Choosing operators to bound the splitting between two spin states: 6 electrons in 5 orbitals of hydrazoic acid with its N1–H bond stretched to 1.15 Å

Hydrazoic acid (HN₃, SMILES N=[N+]=[N-], with its heavy atoms numbered from the left), with its N1–H bond stretched from 1.00 to 1.15 Å. Bond lengths in Å: N1–N2 1.19; N2–N3 1.12. We keep 6 electrons in 5 delocalized RHF/cc-pVDZ orbitals, named by their main parts, and freeze the other 16. Filled in the mean field: 1 = σ(N1–N2), 2 = π(N2–N3) + π(N1–N2), 3 = π(N2–N3) − π(N1–N2). Empty: 4 = π*(N1–N2–N3), 5 = σ*(N1–N2).

Let a_p and b_p remove an up and a down electron from orbital p, and E_pq = a_p†a_q + b_p†b_q. Then H = Σ h_pq E_pq + ½ Σ (pq|rs) (E_pq E_rs − δ_qr E_ps) is defined by these rounded integrals, with h_pq = h_qp and (pq|rs) = (qp|rs) = (rs|pq). Any others are set to zero. That can drop small repulsion integrals, apart from their mean field, which we add to h. With that and the rounding, this H is only a model of the active space. Energies are in millihartree.
h11 = −4118, h22 = −2985, h33 = −2467, h44 = −2431, h55 = −2477, h15 = 79, h23 = 180, h24 = 339, h34 = 182
(11|11) = 890, (11|22) = 544, (11|33) = 463, (11|44) = 532, (11|55) = 802, (22|22) = 519, (22|33) = 420, (22|44) = 514, (22|55) = 517, (33|33) = 453, (33|44) = 441, (33|55) = 480, (44|44) = 535, (44|55) = 524, (55|55) = 808
(12|12) = 54, (13|13) = 27, (14|14) = 29, (15|15) = 178, (23|23) = 117, (24|24) = 122, (25|25) = 24, (34|34) = 129, (35|35) = 22, (45|45) = 35
(11|15) = −33, (11|23) = −104, (11|24) = −113, (11|34) = −85, (22|15) = −65, (22|23) = 20, (22|24) = −84, (22|34) = 13, (33|15) = 44, (33|23) = −23, (33|24) = 31, (33|34) = −26, (44|15) = −56, (44|23) = 25, (44|24) = −58, (44|34) = 21, (55|15) = 24, (55|23) = −116, (55|24) = −80, (55|34) = −116
(12|13) = −31, (12|14) = −25, (12|25) = −14, (12|35) = −15, (12|45) = 40, (13|14) = 2, (13|25) = −5, (13|35) = 20, (13|45) = −23, (14|25) = 25, (14|35) = −9, (14|45) = −18, (15|23) = −58, (15|24) = 88, (15|34) = −63, (23|24) = 9, (23|34) = 115, (24|34) = 15, (25|35) = −13, (25|45) = −11, (35|45) = −15

Let E₁ be the lowest energy of this finite-basis H for 6 electrons with total spin 0 (sector 1), and E₂ that for 6 electrons with total spin 1 (sector 2), in the same orbitals. To bound E₂ − E₁ we need both energies from both sides. ⟨H⟩ is linear in the moments γ_pq = ⟨E_pq⟩ and Γ(pq|rs) = ⟨E_pq E_rs⟩ − δ_qr γ_ps, the spin-free one- and two-electron reduced density matrices (RDMs). As H is real, we can take the state to be real, with γ_pq = γ_qp and Γ(pq|rs) = Γ(rs|pq) = Γ(qp|sr). Minimizing ⟨H⟩ over all values of the moments that meet a chosen set of necessary conditions is a semidefinite program, and gives a lower bound (the variational 2-RDM method, or bootstrap).

Our operators are the excitations E_pq, the triplet excitations M_pq = √6 b_p†a_q, the singlet pairs S_pq = b_q a_p + b_p a_q, the triplet pairs T_pq = √6 a_q a_p, the hole pairs S† and T†, and c_p = √2 a_p and c†. The square roots only clear fractions. Averaging a state over all directions of its spin leaves γ and Γ unchanged, so we always do so, for trial states too. Then γ and Γ determine the averages of our operators' products. Normal ordering gives
⟨E_pq†E_rs⟩ = δ_pr γ_qs + Γ(qp|rs)
⟨S_pq†S_rs⟩ = Γ(pr|qs) + Γ(ps|qr)
For holes, add 2δ_pq w_rs + 2δ_rs w_pq − δ_ps w_rq − δ_rq w_ps to each Γ(pq|rs), where w = δ − γ.

The N-representability conditions that we impose are:
- Sum rules, two for the number of electrons and one for the total spin: in sector 1, Σ γ_pp = 6, Σ_r Γ(pq|rr) = 5γ_pq and Σ_r Γ(pr|rq) = −γ_pq, and in sector 2, Σ γ_pp = 6, Σ_r Γ(pq|rr) = 5γ_pq and Σ Γ(pq|qp) = −10.
- Box bounds: 0 ≤ γ_pp ≤ 2, 0 ≤ Γ(pp|qq) ≤ 4, and any other γ is within ±1 and Γ within ±2.
- ⟨A†A⟩ ≥ 0 for each single operator A above.
- The square O†O has ⟨O†O⟩ ≥ 0 for every real combination O of the operators in a chosen basis, so that their moment matrix ⟨A†B⟩ is positive semidefinite. It has a block for each type of operator, and the constant 1 counts as type E. Complete blocks give the P (S, T), Q (S†, T†) and G (E, M) conditions.

This H is small enough to diagonalize, so we do that first. To make a trial state for each sector, we take the main kets of its exact lowest state, and optimize and round their amplitudes. Each trial state, which we don't normalize, gives an upper bound. In its kets, pq creates the singlet pair a_p†b_q† + a_q†b_p†, pp creates a_p†b_p†, and a lone p creates a_p†.
ψ₁ = 500|11 22 33⟩ − 77|11 22 44⟩ − 39|11 33 44⟩ − 26|22 33 55⟩ − 13|11 24 33⟩ + 12|11 23 44⟩ − 11|15 24 33⟩ + 10|15 22 34⟩ + 7|11 22 34⟩ + 7|12 33 45⟩ − 6|15 22 44⟩ − 5|11 22 55⟩ − 5|11 33 55⟩ − 5|22 33 44⟩ + 5|22 44 55⟩ − 4|11 23 55⟩ − 4|13 22 45⟩ + 4|15 22 33⟩ + 3|33 44 55⟩ − 2|15 23 44⟩
Its energy is U₁ ≈ −12021.924, and its correlation energy, counted from its first ket, is 56. The orbitals hold 1.99, 1.98, 1.95, 0.07 and 0.01 electrons.

ψ₂ = 100|11 22 3 4⟩ + 8|11 33 2 4⟩ − 5|11 44 2 3⟩ + 5|15 22 3 4⟩ − 5|22 55 3 4⟩ − 3|15 44 2 3⟩ − 2|15 33 2 4⟩ − 2|22 33 1 5⟩ − |12 44 3 5⟩ − |22 34 1 5⟩
Its energy is U₂ ≈ −11782.132, and its correlation energy, counted from the determinant of its most occupied natural orbitals, is 20. The orbitals hold 1.99, 1.99, 1.01, 1.00 and 0.01 electrons. We also solve each sector with complete blocks beforehand, and use those bounds and the exact energies to decide when to stop.

Each sector's gap is its U minus its lower bound, a gain is a rise of that bound, and the window on E₂ − E₁ is the sum of the two gaps. We use one basis for both sectors. We start from 50 operators, and add 9 by a quick search in sector 1 that, after each solve, takes the candidate with the highest estimated gain per operator. That gives this basis:
Complete blocks: M, S, T†
Block E: E15, E24, E34, E42, E43, E51
Block S†: S22†, S33†, S44†
The bounds are then −12041.89 and −12105.

At each step we look for single operators or groups of up to three that would rule out either sector's minimizer, and shortlist them by cheap estimates that use the trial states. We try each candidate by solving both sectors again, and keep the one that narrows the window most per operator. Those that we show or work through are picked afterwards: the winner, the best for each sector alone, and a sample that favours the better ones. We give each with the lowest eigenvalue that its block would have at each sector's minimizer. It can gain only where that is negative. Choices are made before rounding, and ties or very near ties are broken arbitrarily. Gains, losses and computed bounds follow from the rounded gaps, so a very small gain or loss shows as zero. Moments, matrix entries, weights and other diagnostics are each rounded from unrounded values, so they can disagree in the last digits, or show as zero when small. Numbers are computed in floating point unless they are called proved. Proved bounds are rounded outwards, and their differences come from the printed numbers. By the minimizer we mean the optimal moments, taken near their analytic centre if they aren't unique.

The dual solution is a certificate: it writes ⟨H⟩ as the bound plus nonnegative terms, such as weighted squares. A term's slack is its value in ψ, so the slacks add up to the gap and show where the bound, or ψ, falls short. In a tight certificate, an operator's square can therefore have a large weight only if the operator nearly annihilates ψ. A certificate's split into squares isn't unique, so squares that we quote in different places can come from different splits.

Step 1. The gaps are 19.97 and 323. We try 22 candidates, and show 8.
Sector 2. Terms with most slack, taking at most one from each block: the square of M23 − 0.96 M24 − 0.74 M34 + 0.66 M33 + … with weight 31 has 94; the square of T12† − 0.8 T13† + 0.61 T35† − 0.34 T25† + … with weight 46 has 39.
The minimizer in sector 2 has Γ(11|34) = 0.68 (0.01 in ψ₂; coefficient −170 in ⟨H⟩, counting every term with this moment), γ44 = 0.75 (1.00 in ψ₂), Γ(11|24) = 0.54 (−0.10 in ψ₂; coefficient −226 in ⟨H⟩), γ11 = 1.88, Γ(11|11) = 1.75, Γ(24|42) = −0.57, Γ(24|43) = −0.02 and Γ(34|43) = −0.70. For O = E34 + 0.5 E24 − 0.3 E11,
⟨O†O⟩ = [γ44 + Γ(34|43)] + 0.25[γ44 + Γ(24|42)] + 0.09[γ11 + Γ(11|11)] + Γ(24|43) − 0.6Γ(11|34) − 0.3Γ(11|24) = 0.050 + 0.045 + 0.327 − 0.020 − 0.408 − 0.162 = −0.168, against 0.39 in ψ₂.
add | eigenvalue in sector 1 | in sector 2 | gain in sector 1 | in sector 2
E11 | −0.0021 | −0.22 | 0.14 | 10
E12, E14 | −0.0015 | −0.036 | 0.00 | 1
E21, E45 | −0.0069 | −0.11 | 0.21 | 9
E23 | −0.020 | −0.54 | 1.97 | 75
E32 | −0.034 | −0.46 | 5.19 | 54
E55 | −0.00060 | −0.14 | 0.06 | 9
S23†, S24†, S34† | −0.069 | −1.2 | 9.19 | 200
S24† | −0.047 | −0.60 | 2.48 | 56
We keep E23. Since E23 puts an electron into the nearly full orbital 2, it nearly annihilates ψ₂, and its square averages to only 0.0072 there. The new certificate in sector 2 has E23 in the square of E23 + 0.89 E34 − 0.46 E15 + 0.31 E43 + …, with weight 123, and its cross terms with E23 supply 77 of the coefficient 230 of Γ(23|34) in ⟨H⟩.

Step 2. The gaps are 18.00 and 247.9. We try 21 candidates, and show 10.
The minimizer in sector 2 has Γ(23|55) = 0.37 (0.00 in ψ₂; coefficient −232 in ⟨H⟩), Γ(23|32) = −1.43 (−1.00 in ψ₂; coefficient 117 in ⟨H⟩), Γ(34|55) = 0.26 (0.00 in ψ₂; coefficient −232 in ⟨H⟩), γ33 = 1.59, γ44 = 0.61, γ55 = 0.27, Γ(23|43) = −0.08, Γ(34|43) = −0.47 and Γ(55|55) = 0.12. For O = E23 − 0.9 E55 + 0.8 E34,
⟨O†O⟩ = [γ33 + Γ(23|32)] + 0.81[γ55 + Γ(55|55)] + 0.64[γ44 + Γ(34|43)] − 1.8Γ(23|55) + 1.6Γ(23|43) − 1.44Γ(34|55) = 0.16 + 0.32 + 0.09 − 0.67 − 0.13 − 0.37 = −0.60, against 0.024 in ψ₂.
add | eigenvalue 1 | eigenvalue 2 | gain 1 | gain 2
E11, E33 | −0.032 | −0.60 | 4.41 | 64.0
E11, E33, E55 | −0.032 | −0.70 | 5.44 | 105.3
E22, E33 | −0.029 | −0.45 | 4.54 | 40.3
E32 | −0.024 | −0.14 | 3.72 | 10.4
E33 | −0.0063 | −0.078 | 0.69 | 6.4
E55 | −0.0040 | −0.34 | 0.52 | 50.9
S15† | −0.000063 | −0.16 | 0.00 | 10.7
S23† | −0.026 | −0.40 | 1.83 | 15.0
S23†, S34† | −0.040 | −1.0 | 5.43 | 80.3
S24† | −0.025 | −0.22 | 0.99 | 9.2
We keep E55, which counts the electrons in σ*(N1–N2).

Step 3. The gaps are 17.48 and 197.0. We try 19 candidates, and show 10.
The minimizer in sector 2 has Γ(23|55) = 0.20 (0.00 in ψ₂; coefficient −232 in ⟨H⟩) and γ44 = 0.76 (1.00 in ψ₂). For A = E34, B = E32, C = E55 and D = E23,
⟨A†A⟩ = γ44 + Γ(34|43) = 0.08
⟨A†B⟩ = γ24 + Γ(23|34) = −0.190, ⟨B†B⟩ = γ22 + Γ(23|32) = 0.42
⟨A†C⟩ = Γ(34|55) = 0.019, ⟨B†C⟩ = Γ(23|55) = 0.20, ⟨C†C⟩ = γ55 + Γ(55|55) = 0.30
⟨A†D⟩ = Γ(23|43) = −0.04, ⟨B†D⟩ = Γ(23|23) = 0.01, ⟨C†D⟩ = Γ(23|55) = 0.20, ⟨D†D⟩ = γ33 + Γ(23|32) = 0.26
So O = A + 0.7B − 0.7C + 0.5D has ⟨O†O⟩ = −0.16, against 0.42 in ψ₂.
add | eigenvalue 1 | eigenvalue 2 | gain 1 | gain 2
E11 | −0.0037 | −0.034 | 0.35 | 3.0
E11, E32, E33 | −0.042 | −0.53 | 6.71 | 94.6
E11, E33 | −0.032 | −0.52 | 4.92 | 54.4
E22 | −0.0046 | −0.047 | 0.42 | 4.0
E22, E33 | −0.029 | −0.43 | 4.93 | 41.1
E32 | −0.021 | −0.14 | 3.23 | 17.4
S11† | −0.056 | −0.44 | 1.53 | 14.3
S23†, S34† | −0.037 | −0.62 | 4.93 | 70.1
S24† | −0.019 | −0.20 | 0.65 | 5.5
S34† | −0.0070 | −0.19 | 0.14 | 1.3
We keep S23† and S34†.

Step 4. The gaps are 12.55 and 126.9. We try 18 candidates, and show 8.
The minimizer in sector 2 has Γ(15|23) = 0.22 (0.04 in ψ₂; coefficient −116 in ⟨H⟩) and Γ(15|15) = −0.35 (−0.10 in ψ₂; coefficient 178 in ⟨H⟩). For A = E15, B = E32 and C = E51,
⟨A†A⟩ = γ55 + Γ(15|51) = 0.127
⟨A†B⟩ = Γ(15|23) = 0.220, ⟨B†B⟩ = γ22 + Γ(23|32) = 0.67
⟨A†C⟩ = Γ(15|15) = −0.353, ⟨B†C⟩ = Γ(15|32) = −0.02, ⟨C†C⟩ = γ11 + Γ(15|51) = 1.82
So O = A − 0.3B + 0.2C has ⟨O†O⟩ = −0.011, against 0.13 in ψ₂.
add | eigenvalue 1 | eigenvalue 2 | gain 1 | gain 2
E11 | −0.0021 | −0.013 | 0.21 | 1.8
E11, E32, E33 | −0.025 | −0.34 | 4.64 | 56.9
E11, E32, E44 | −0.022 | −0.46 | 3.43 | 56.5
E32 | −0.014 | −0.071 | 1.44 | 7.4
E32, E33, E44 | −0.023 | −0.48 | 3.54 | 58.8
E44 | −0.010 | −0.27 | 1.65 | 42.0
S11† | −0.041 | −0.43 | 1.08 | 13.2
S24† | −0.019 | −0.31 | 2.16 | 34.0
We keep E44, which counts the electrons in π*(N1–N2–N3).

Step 5. The gaps are 10.90 and 84.9. We try 15 candidates, and show 7.
Sector 2. Terms with most slack: the square of E15 − 0.79 E23 + 0.65 E55 − 0.57 E34 + … with weight 167 has 25; the square of M25 − 0.59 M35 + 0.52 M21 − 0.47 M13 + … with weight 26 has 11; the square of S15 − 0.49 S55 − 0.3 S44 − 0.16 S11 + … with weight 119 has 9.
The minimizer in sector 2 has Γ(13|31) = −1.36 (−1.00 in ψ₂; coefficient 27 in ⟨H⟩), Γ(13|54) = 0.06 (0.00 in ψ₂; coefficient −46 in ⟨H⟩), γ11 = 1.90, γ33 = 1.36, γ55 = 0.13, Γ(13|13) = −0.15, Γ(13|45) = 0.15 and Γ(45|54) = −0.13. For O = E13 − E45 + 0.4 E31,
⟨O†O⟩ = [γ33 + Γ(13|31)] + [γ55 + Γ(45|54)] + 0.16[γ11 + Γ(13|31)] − 2Γ(13|54) + 0.8Γ(13|13) − 0.8Γ(13|45) = 0.00 + 0.00 + 0.09 − 0.12 − 0.12 − 0.12 = −0.27, against 0.16 in ψ₂.
add | eigenvalue 1 | eigenvalue 2 | gain 1 | gain 2
E11, E22 | −0.011 | −0.21 | 2.42 | 28.7
E11, E33 | −0.011 | −0.26 | 2.25 | 35.6
E13, E31, E45 | 0 | −0.13 | 0.00 | 6.1
E22 | −0.0020 | −0.050 | 0.19 | 1.4
E33 | −0.0038 | −0.12 | 0.41 | 8.2
S11† | −0.044 | −0.44 | 1.06 | 12.9
S24† | −0.015 | −0.21 | 2.06 | 19.3
We keep S24†. Since S24† puts an electron into the nearly full orbital 2, it nearly annihilates ψ₂, and its square averages to about 0 there. The new certificate in sector 2 has S24† in the square of S24† + 0.72 S23† + 0.72 S34† + 0.19 S33† + …, with weight 115, and its cross terms with S24† supply 88 of the coefficient 230 of Γ(23|43) in ⟨H⟩.

Step 6. The gaps are 8.84 and 65.6. We try 16 candidates, and show 6.
The minimizer in sector 2 has Γ(15|23) = 0.263 (0.04 in ψ₂; coefficient −116 in ⟨H⟩), γ11 = 1.92, γ22 = 1.83, γ55 = 0.102, Γ(15|15) = −0.27, Γ(15|32) = −0.06, Γ(15|51) = −0.029 and Γ(23|32) = −1.13. For O = E15 − 0.3 E32 + 0.1 E51,
⟨O†O⟩ = [γ55 + Γ(15|51)] + 0.09[γ22 + Γ(23|32)] + 0.01[γ11 + Γ(15|51)] − 0.6Γ(15|23) + 0.2Γ(15|15) − 0.06Γ(15|32) = 0.073 + 0.063 + 0.019 − 0.158 − 0.054 + 0.004 = −0.053, against 0.087 in ψ₂.
add | eigenvalue 1 | eigenvalue 2 | gain 1 | gain 2
E11 | −0.0049 | −0.052 | 0.42 | 3.6
E12, E13, E45 | 0 | −0.12 | 0.00 | 12.3
E21, E35, E45 | −0.0049 | −0.038 | 0.42 | 3.7
E31, E35 | −0.00094 | −0.024 | 0.03 | 0.9
E32 | −0.011 | −0.10 | 1.06 | 15.3
S15† | −0.013 | −0.14 | 0.75 | 10.0
We keep E32. The new certificate in sector 2 has E32 in the square of E15 + 0.27 E55 − 0.17 E44 − 0.14 E32 + …, with weight 325, and its cross terms with E32 supply −90 of the coefficient −116 of Γ(15|23) in ⟨H⟩.

Step 7. The gaps are 7.78 and 50.3. We try 15 candidates, and show 9.
Sector 1. Terms with most slack: the square of M45 − 0.58 M12 − 0.47 M25 + 0.37 M13 + … with weight 55 has 1.5; the square of T15† − 0.35 T24† − 0.28 T23† + 0.04 T34† with weight 179 has 0.7; the square of E15 + 0.33 E24 − 0.2 E34 + 0.09 E51 + … with weight 544 has 0.5.
The minimizer in sector 2 has γ33 = 1.23 (1.01 in ψ₂) and Γ(13|13) = −0.17 (0.00 in ψ₂; coefficient 27 in ⟨H⟩). For A = S11† and B = S33†,
⟨A†A⟩ = 4 − 4γ11 + 2Γ(11|11) = 0
⟨A†B⟩ = 2Γ(13|13) = −0.34, ⟨B†B⟩ = 4 − 4γ33 + 2Γ(33|33) = 0.01
So O = A + B has ⟨O†O⟩ = −0.67, against 0.010 in ψ₂.
add | eigenvalue 1 | eigenvalue 2 | gain 1 | gain 2
E11 | −0.0031 | −0.056 | 0.22 | 2.8
E12, E13 | 0 | −0.083 | 0.00 | 3.6
E12, E13, E14 | −0.0011 | −0.16 | 0.02 | 4.3
E13, E14, E21 | −0.00031 | −0.11 | 0.00 | 3.9
E14, E25, E52 | −0.0055 | −0.030 | 0.49 | 2.1
E21, E35, E45 | −0.0039 | −0.068 | 0.37 | 4.4
E33 | −0.0039 | −0.084 | 0.32 | 4.6
S11† | −0.059 | −0.40 | 0.89 | 10.3
S15† | −0.014 | −0.13 | 1.24 | 8.1
We keep S11†, which puts a singlet pair into σ(N1–N2). The new certificate in sector 2 has S11† in the square of S11† + 0.15 S22† − 0.12 S24† + 0.05 S44† + …, with weight 134, and its cross terms with S11† supply 26 of the coefficient 29 of Γ(14|14) in ⟨H⟩.

Step 8. The gaps are 6.89 and 40.0. We try 14 candidates, and show 7.
The minimizer in sector 2 has Γ(15|33) = −0.07 (0.09 in ψ₂; coefficient 88 in ⟨H⟩) and Γ(11|33) = 2.28 (2.00 in ψ₂). For A = E15, B = E33, C = E11 and D = E51,
⟨A†A⟩ = γ55 + Γ(15|51) = 0.07
⟨A†B⟩ = Γ(15|33) = −0.072, ⟨B†B⟩ = γ33 + Γ(33|33) = 1.54
⟨A†C⟩ = γ15 + Γ(11|15) = 0.16, ⟨B†C⟩ = Γ(11|33) = 2.28, ⟨C†C⟩ = γ11 + Γ(11|11) = 3.79
⟨A†D⟩ = Γ(15|15) = −0.25, ⟨B†D⟩ = Γ(15|33) = −0.07, ⟨C†D⟩ = Γ(11|15) = 0.09, ⟨D†D⟩ = γ11 + Γ(15|51) = 1.91
So O = A + 0.7B − 0.4C + 0.2D has ⟨O†O⟩ = −0.13, against 0.059 in ψ₂.
add | eigenvalue 1 | eigenvalue 2 | gain 1 | gain 2
1 | −0.0032 | −0.021 | 0.22 | 0.8
E11, E33 | −0.0056 | −0.17 | 1.17 | 18.0
E14, E21, E25 | −0.0064 | −0.042 | 0.86 | 3.3
E14, E25 | −0.0054 | −0.0076 | 0.50 | 0.2
E22, E33 | −0.0063 | −0.16 | 1.27 | 11.7
S12†, S14†, S45† | −0.00081 | −0.12 | 0.00 | 11.8
S55† | −0.015 | −0.078 | 0.68 | 8.7
We keep E11 and E33. The sum E11 + E55 counts the electrons in σ(N1–N2) and σ*(N1–N2) together, and that number fluctuates much less than its parts: its variance is 0 in ψ₂, against 0.018 for E11 alone. The new certificate in sector 2 has E11 in the square of E44 − 0.96 E55 − 0.94 E11 + 0.21 E24 + 0.14 E42 + …, with weight 82, and its cross terms with E11 supply −54 of the coefficient −226 of Γ(11|24) in ⟨H⟩.

Step 9. The gaps are 5.72 and 21.99. We try 12 candidates, and show 6.
Sector 1. Terms with most slack: the square of M55 + 0.46 M44 − 0.31 M15 + 0.29 M11 + … with weight 86 has 1.1; the square of T15† − 0.33 T24† + 0.13 T34† − 0.09 T23† with weight 185 has 0.8.
The minimizer in sector 2 has Γ(11|11) = 1.922 (1.98 in ψ₂), γ11 = 1.961, γ55 = 0.05, Γ(15|15) = −0.18 and Γ(55|55) = 0.04. For O = S11† + 0.1 S55†,
⟨O†O⟩ = [4 − 4γ11 + 2Γ(11|11)] + 0.01[4 − 4γ55 + 2Γ(55|55)] + 0.4Γ(15|15) = 0.000 + 0.039 − 0.072 = −0.033, against 0.010 in ψ₂.
add | eigenvalue 1 | eigenvalue 2 | gain 1 | gain 2
E12, E13, E53 | 0 | −0.060 | 0.00 | 2.52
E14, E25, E35 | −0.0069 | −0.041 | 1.24 | 2.14
E14, E25, E52 | −0.0065 | −0.023 | 1.22 | 2.04
E22 | −0.0029 | −0.036 | 0.20 | 3.95
S15† | −0.0070 | −0.052 | 0.57 | 3.12
S55† | −0.017 | −0.055 | 0.72 | 5.94
We keep S55†, which puts a singlet pair into σ*(N1–N2). To see why S11† and S55† go together, note that S11†|22 55 3 4⟩ = S55†|11 22 3 4⟩. These kets have amplitudes −5 and 100 in ψ₂, so they cancel in S11† + 0.05 S55†. Its square averages to 0.00009 in ψ₂, against 0.010 for S11† alone. The new certificate in sector 2 has S55† in the square of S11† − 0.57 S24† + 0.55 S22† + 0.11 S55† + …, with weight 98, and its cross terms with S55† supply 41 of the coefficient 178 of Γ(15|15) in ⟨H⟩.

Step 10. The gaps are 5.00 and 16.05. We try 11 candidates, and show 9.
The minimizer in sector 2 has γ55 = 0.0399 (0.014 in ψ₂), Γ(11|11) = 1.946 (1.977 in ψ₂), γ11 = 1.9680, Γ(11|55) = 0.0234 and Γ(55|55) = 0.023. For O = E11 + 0.9 E55 − 2,
⟨O†O⟩ = [γ11 + Γ(11|11)] + 0.81[γ55 + Γ(55|55)] + 4 + 1.8Γ(11|55) − 4γ11 − 3.6γ55 = 3.9140 + 0.0509 + 4.0000 + 0.0421 − 7.8720 − 0.1436 = −0.0086, against 0.00019 in ψ₂.
add | eigenvalue 1 | eigenvalue 2 | gain 1 | gain 2
1 | −0.0010 | −0.0054 | 0.32 | 1.67
E12, E13, E45 | 0 | −0.039 | 0.00 | 1.49
E14, E25 | −0.0048 | −0.0069 | 1.10 | 0.49
E14, E25, E41 | −0.0074 | −0.0094 | 1.35 | 0.68
E14, E35 | −0.0036 | −0.017 | 0.54 | 0.18
E22 | −0.0026 | −0.025 | 0.32 | 1.67
S12†, S45† | −0.0043 | −0.024 | 0.24 | 1.71
S13†, S14†, S35† | 0 | −0.057 | 0.00 | 3.44
S15† | −0.0053 | −0.043 | 0.40 | 2.19
We keep S15†, which puts a singlet pair into σ(N1–N2) and σ*(N1–N2).

Step 11. The gaps are 4.60 and 13.86. We try 10 candidates, and show 7.
Sector 2. Slack in each block or other part of the certificate, leaving out any that rounds to zero: single operators 2.0, E 2.7, M 3.4, S 3.8, S† 1.4, T† 0.6.
Sector 2. Terms with most slack: the square of S45 − 0.96 S35 + 0.09 S12 − 0.06 S13 + … with weight 92 has 2.3; the square of M15 − 0.18 M24 − 0.13 M55 + 0.08 M23 + … with weight 113 has 2.2.
The minimizer in sector 2 has γ44 = 0.972 (1.005 in ψ₂) and Γ(11|11) = 1.954 (1.977 in ψ₂). For A = E34, B = E11, C = E22 and D = E55,
⟨A†A⟩ = γ44 + Γ(34|43) = 0.0050
⟨A†B⟩ = Γ(11|34) = 0.0108, ⟨B†B⟩ = γ11 + Γ(11|11) = 3.926
⟨A†C⟩ = Γ(22|34) = −0.0013, ⟨B†C⟩ = Γ(11|22) = 3.9194, ⟨C†C⟩ = γ22 + Γ(22|22) = 3.932
⟨A†D⟩ = Γ(34|55) = −0.003, ⟨B†D⟩ = Γ(11|55) = 0.017, ⟨C†D⟩ = Γ(22|55) = 0.047, ⟨D†D⟩ = γ55 + Γ(55|55) = 0.049
So O = A − 0.9B + 0.9C − 0.4D has ⟨O†O⟩ = −0.013, against 0.011 in ψ₂.
add | eigenvalue 1 | eigenvalue 2 | gain 1 | gain 2
1 | −0.0011 | −0.0026 | 0.37 | 1.25
E13, E45 | 0 | −0.026 | 0.00 | 0.29
E14, E25 | −0.0038 | −0.0015 | 0.85 | 0.05
E14, E25, E41 | −0.0054 | −0.0034 | 1.08 | 0.13
E14, E35 | −0.0030 | −0.019 | 0.50 | 0.20
E22 | −0.0029 | −0.011 | 0.37 | 1.25
S12†, S45† | −0.0039 | −0.021 | 0.18 | 1.29
We keep the constant.

Step 12. The gaps are 4.23 and 12.61. We try 13 candidates, and show 7.
Sector 1. Terms with most slack: the square of S24† + 0.81 S15† − 0.32 S23† − 0.25 S11† + … with weight 77 has 0.8; the square of M55 + 0.68 M11 + 0.57 M15 + 0.47 M24 + … with weight 67 has 0.6; the square of T15† − 0.39 T24† + 0.14 T34† with weight 119 has 0.5.
The minimizer in sector 2 has Γ(13|54) = 0.034 (0.000 in ψ₂; coefficient −46 in ⟨H⟩), Γ(13|31) = −1.045 (−1.00 in ψ₂; coefficient 27 in ⟨H⟩), Γ(45|54) = −0.029 (−0.007 in ψ₂; coefficient 35 in ⟨H⟩), γ33 = 1.045 and γ55 = 0.031. For O = E13 − E45,
⟨O†O⟩ = [γ33 + Γ(13|31)] + [γ55 + Γ(45|54)] − 2Γ(13|54) = 0.000 + 0.002 − 0.068 = −0.066, against 0.015 in ψ₂.
add | eigenvalue 1 | eigenvalue 2 | gain 1 | gain 2
E12, E13 | 0 | −0.0087 | 0.00 | 0.19
E13, E45 | 0 | −0.033 | 0.00 | 0.54
E14, E25 | −0.0041 | −0.0019 | 0.97 | 0.03
E14, E35 | −0.0035 | −0.026 | 0.66 | 0.39
E25, E35 | −0.0028 | −0.011 | 0.12 | 0.17
S12†, S45† | −0.0043 | −0.018 | 0.32 | 1.03
S13†, S35† | 0 | −0.016 | 0.00 | 1.56
We keep S13† and S35†. Note that S13†|15 22 3 4⟩ = −S35†|11 22 3 4⟩ and S13†|22 34 1 5⟩ = S35†|11 22 3 4⟩. In ψ₂, |15 22 3 4⟩, |22 34 1 5⟩ and |11 22 3 4⟩ have amplitudes 5, −1 and 100, so they cancel in S13† + 0.06 S35†. Its square averages to 0.0040 in ψ₂, against 0.0075 for S13† alone. The new certificate in sector 2 has S35† in the square of S13† + 0.08 S35†, with weight 153, and its cross terms with S35† supply 26 of the coefficient 40 of Γ(13|35) in ⟨H⟩.

Step 13. The gaps are 4.23 and 11.05. We try 12 candidates, and show 5.
The minimizer in sector 1 has Γ(14|52) = −0.004 (0.000 in ψ₁; coefficient 50 in ⟨H⟩) and Γ(14|41) = −0.072 (−0.067 in ψ₁; coefficient 29 in ⟨H⟩). For A = E14, B = E25 and C = E41,
⟨A†A⟩ = γ44 + Γ(14|41) = 0
⟨A†B⟩ = Γ(14|52) = −0.0041, ⟨B†B⟩ = γ55 + Γ(25|52) = 0
⟨A†C⟩ = Γ(14|14) = −0.05, ⟨B†C⟩ = Γ(14|25) = −0.02, ⟨C†C⟩ = γ11 + Γ(14|41) = 1.91
So O = A + 0.9B + 0.04C has ⟨O†O⟩ = −0.010, against 0.0034 in ψ₁.
add | eigenvalue 1 | eigenvalue 2 | gain 1 | gain 2
E14, E25 | −0.0041 | −0.0018 | 0.97 | 0.06
E14, E25, E35 | −0.0070 | −0.025 | 1.32 | 0.58
E14, E25, E41 | −0.0055 | −0.0031 | 1.15 | 0.11
S12†, S45† | −0.0043 | −0.024 | 0.36 | 2.00
S45† | 0 | −0.0012 | 0.00 | 0.13
We keep S12† and S45†. Note that S12†|15 44 2 3⟩ = S45†|11 22 3 4⟩ and S12†|12 44 3 5⟩ = 2 S45†|11 22 3 4⟩. In ψ₂, |15 44 2 3⟩, |12 44 3 5⟩ and |11 22 3 4⟩ have amplitudes −3, −1 and 100, so they cancel in S12† + 0.05 S45†. Its square averages to 0.00042 in ψ₂, against 0.0028 for S12† alone. The new certificate in sector 2 has S45† in the square of S12† − 0.45 S13† + 0.1 S45† − 0.06 S35†, with weight 155, and its cross terms with S45† supply 30 of the coefficient 50 of Γ(14|25) in ⟨H⟩.

With 17 operators added, the gaps are 3.87 and 9.05. We stop here to keep the program small. Complete blocks would leave 1.604 and 5.95. This is what each of the earlier choices is now worth:
operators | loss in sector 1 if removed | in sector 2
E23 | 0.22 | 2.26
E55 | 0.30 | 3.74
S23†, S34† | 1.02 | 8.23
E44 | 0.05 | 0.48
S24† | 0.71 | 2.50
E32 | 0.97 | 12.12
S11† | 0.88 | 4.23
E11, E33 | 1.25 | 6.75
S55† | 0.89 | 2.32
S15† | 0.37 | 1.57
1 | 0.38 | 0.60
S13†, S35† | 0.04 | 2.53

The sum-of-squares certificate for the conditions that we chose, rounded to rational numbers and verified in exact arithmetic, proves E₁ ≥ −12025.80. These are some of its main squares:
weight | operator | slack
592 | E15 + 0.37 E24 + 0.26 E55 − 0.69 + … | 0.36
75 | E11 − 0.97 E34 + 0.88 E55 − 2.1 + … | 0.13
69 | S22† + 0.53 S33† + 0.17 S44† + 0.03 S55† + … | 0.09
25 | M34 + 0.71 M24 − 0.64 M44 + 0.51 M23 + … | 0.08
The sum E11 + E55 counts the electrons in σ(N1–N2) and σ*(N1–N2) together, and that number fluctuates much less than its parts: its variance is 0.0016 in ψ₁, against 0.018 for E11 alone.

The sum-of-squares certificate for the conditions that we chose, rounded to rational numbers and verified in exact arithmetic, proves E₂ ≥ −11791.19. These are some of its main squares:
weight | operator | slack
664 | E15 + 0.13 E33 + 0.12 E24 − 0.13 + … | 1.3
145 | E55 + 0.93 E11 − 0.42 E44 − 1.23 + … | 0.1
128 | M15 − 0.22 M11 − 0.2 M24 − 0.17 M55 + … | 0.9
38 | M21 + 0.34 M12 − 0.33 M13 − 0.31 M35 + … | 0.2

With the trial states, we have proved −12025.80 ≤ E₁ ≤ −12021.92 and −11791.19 ≤ E₂ ≤ −11782.13, and so 230.73 ≤ E₂ − E₁ ≤ 243.67. In particular, sector 1 is the lower. This holds for this rounded H, and is not a bound for the real molecule. Our earlier diagonalization gave E₂ − E₁ ≈ 239.05.